Lowest energy at 5 flux quanta per cell in a hexagonal lattice with plane group p3

A spinless charge in the infinite plane has H = (−i∇ − A)² + V, with

V = −0.1 C₁ + 0.1 C₂ + 0.05 C₃ + 0.05 C₄
C₁ = cos x + cos y + cos(x − y)
C₂ = sin x − sin y − sin(x − y)
C₃ = cos(2x − y) + cos(x − 2y) + cos(x + y)
C₄ = sin(2x − y) − sin(x − 2y) − sin(x + y)

The coordinates are the phases bᵢ·r of the cell's reciprocal basis, so ∇² = ∂x² + ∂x∂y + ∂y², with energies in units of ħ²b₁²/2m. Reciprocal vectors G = (h, j) have integer entries, and |G|² = h² + hj + j². Lengths are in units of 1/b₁. The field B = curl A is uniform, and B times the cell's area is 2π × 5. Bound the bottom E₀ of the spectrum.

Bounds are rounded outwards (lower ones down, upper ones up) unless marked ≈, and the factors exp(−X/2) and √(1 − exp(−X)) below are rounded up. Percentages come from the printed numbers.

The cell's area is 4π²/√0.75, so B ≈ 0.6891611, and without V the Landau levels are (2n + 1)B. Term by term V ≥ −(0.1×3 + 0.1×3 + 0.05×3 + 0.05×3) = −0.9, and subdividing the cell proves V ≥ v = −0.267. Hence E₀ ≥ B + v ≥ 0.422. By the diamagnetic inequality, E₀ is also at least its value with no field, which plane waves put above −0.028. To mix the two, let K = (−i∇ − A)² ≥ B and write H = 0.9K + (0.1K + V). The bracket is at least the bottom of −0.1∇² + V, which plane waves put above −0.117. So E₀ ≥ 0.9B − 0.117 ≥ 0.503, better than either.

Let P project on the lowest Landau level. It turns a wave exp(iG·r) into exp(−X/2) times a unitary, with X = |G|²/2B. These are the waves of V and V²:

wave | G² | sum of coefficients' sizes ≤ | X | exp(−X/2) ≤
C₁ | 1 | 3 | 0.726 | 0.696
C₂ | 1 | 3 | 0.726 | 0.696
C₃ | 3 | 3 | 2.18 | 0.337
C₄ | 3 | 3 | 2.18 | 0.337
C₅ = cos 2x + cos 2y + cos(2x − 2y) | 4 | 3 | 2.90 | 0.235
C₆ = sin 2x − sin 2y − sin(2x − 2y) | 4 | 3 | 2.90 | 0.235
C₇ = cos(3x − y) + cos(2x − 3y) + cos(x + 2y) | 7 | 3 | 5.08 | 0.079
C₁₀ = sin(3x − 2y) − sin(2x + y) − sin(x − 3y) | 7 | 3 | 5.08 | 0.079
C₁₁ = cos 3x + cos 3y + cos(3x − 3y) | 9 | 3 | 6.53 | 0.039
C₁₃ = sin(4x − 2y) − sin(2x − 4y) − sin(2x + 2y) | 12 | 3 | 8.71 | 0.013

So ‖PVP‖ ≤ 0.3×0.696 + 0.3×0.696 + 0.15×0.337 + 0.15×0.337 = 0.5187. Each wave leaks out of the level with amplitude √(1 − exp(−X)), so the squared coupling to higher levels is at most (0.3×0.719 + 0.3×0.719 + 0.15×0.942 + 0.15×0.942)² ≤ 0.510. It's also at most ‖PV²P‖, and
V² = 0.0375 − 0.01 C₁ + 0.03 C₂ + 0.02 C₃ − 0.005 C₄ − 0.01 C₅ − 0.02 C₆ − 0.01 C₇ − 0.01 C₁₀ + 0.005 C₁₁ + 0.0025 C₁₃
makes that at most 0.0375 + 0.03×0.696 + 0.09×0.696 + 0.06×0.337 + 0.015×0.337 + 0.03×0.235 + 0.06×0.235 + 0.03×0.079 + 0.03×0.079 + 0.015×0.039 + 0.0075×0.013 ≤ 0.173. The two blocks of H are at least B − 0.5187 ≥ 0.1704 and 3B + v ≥ 1.8004. The 2×2 matrix with that diagonal and squared coupling 0.173 gives E₀ ≥ 0.070, which is no improvement. From above, the level's Gaussian state damps each wave by exp(−X). Centred at (0, 0)π, where C₁ ≈ 3.00, C₂ ≈ 0, C₃ ≈ 3.00 and C₄ ≈ 0, it gives E₀ ≤ 0.561.

The unitaries for (1, 0) and (0, 1) commute up to exp(±2πi × 1/5), so they reduce to 5×5 clock and shift matrices, times phases exp(iθ₁) and exp(iθ₂). Now let P keep N levels. At each θ, Ritz's method gives an upper bound. Any E < (2N + 1)B + v is a lower one if no eigenvalue falls below it on subtracting [PV²P − (PVP)²]/[(2N + 1)B + v − E] (Schur). The best state's energy is stationary in θ, so a grid of half-spacing δ misses it by at most ½Σ|V(G)|(|h| + |j|)²δ² ≈ 1.20δ², an allowance that the lower bounds include.

N | (2N + 1)B + v | E₀ ≥ | E₀ ≤ | width/(B − E₀) | allowance for θ | time
1 | 1.80 | 0.5415 | 0.5477 | 4.3% | 0.00016 | 0.5 s
2 | 3.18 | 0.5443 | 0.5463 | 1.4% | 1.8×10⁻⁵ | 0.8 s
4 | 5.94 | 0.54485 | 0.54512 | 0.19% | 1.8×10⁻⁵ | 1.0 s
8 | 11.45 | 0.544891 | 0.544912 | 0.015% | 1.8×10⁻⁵ | 2.2 s

So 0.544891 ≤ E₀ ≤ 0.544912, and the lattice lowers the energy by between 0.144249 and 0.144271. The lowest level's upper bound alone finds 98% of the proved 0.144249. At other fields:

flux quanta | B | E₀ | B − E₀
0 | 0 | [−0.028, −0.027] | [0.027, 0.028]
3 | 0.4135 | [0.296, 0.298] | [0.115, 0.118]
5 | 0.6891611 | [0.544891, 0.544912] | [0.144249, 0.144271]
10 | 1.3783 | [1.208, 1.210] | [0.168, 0.171]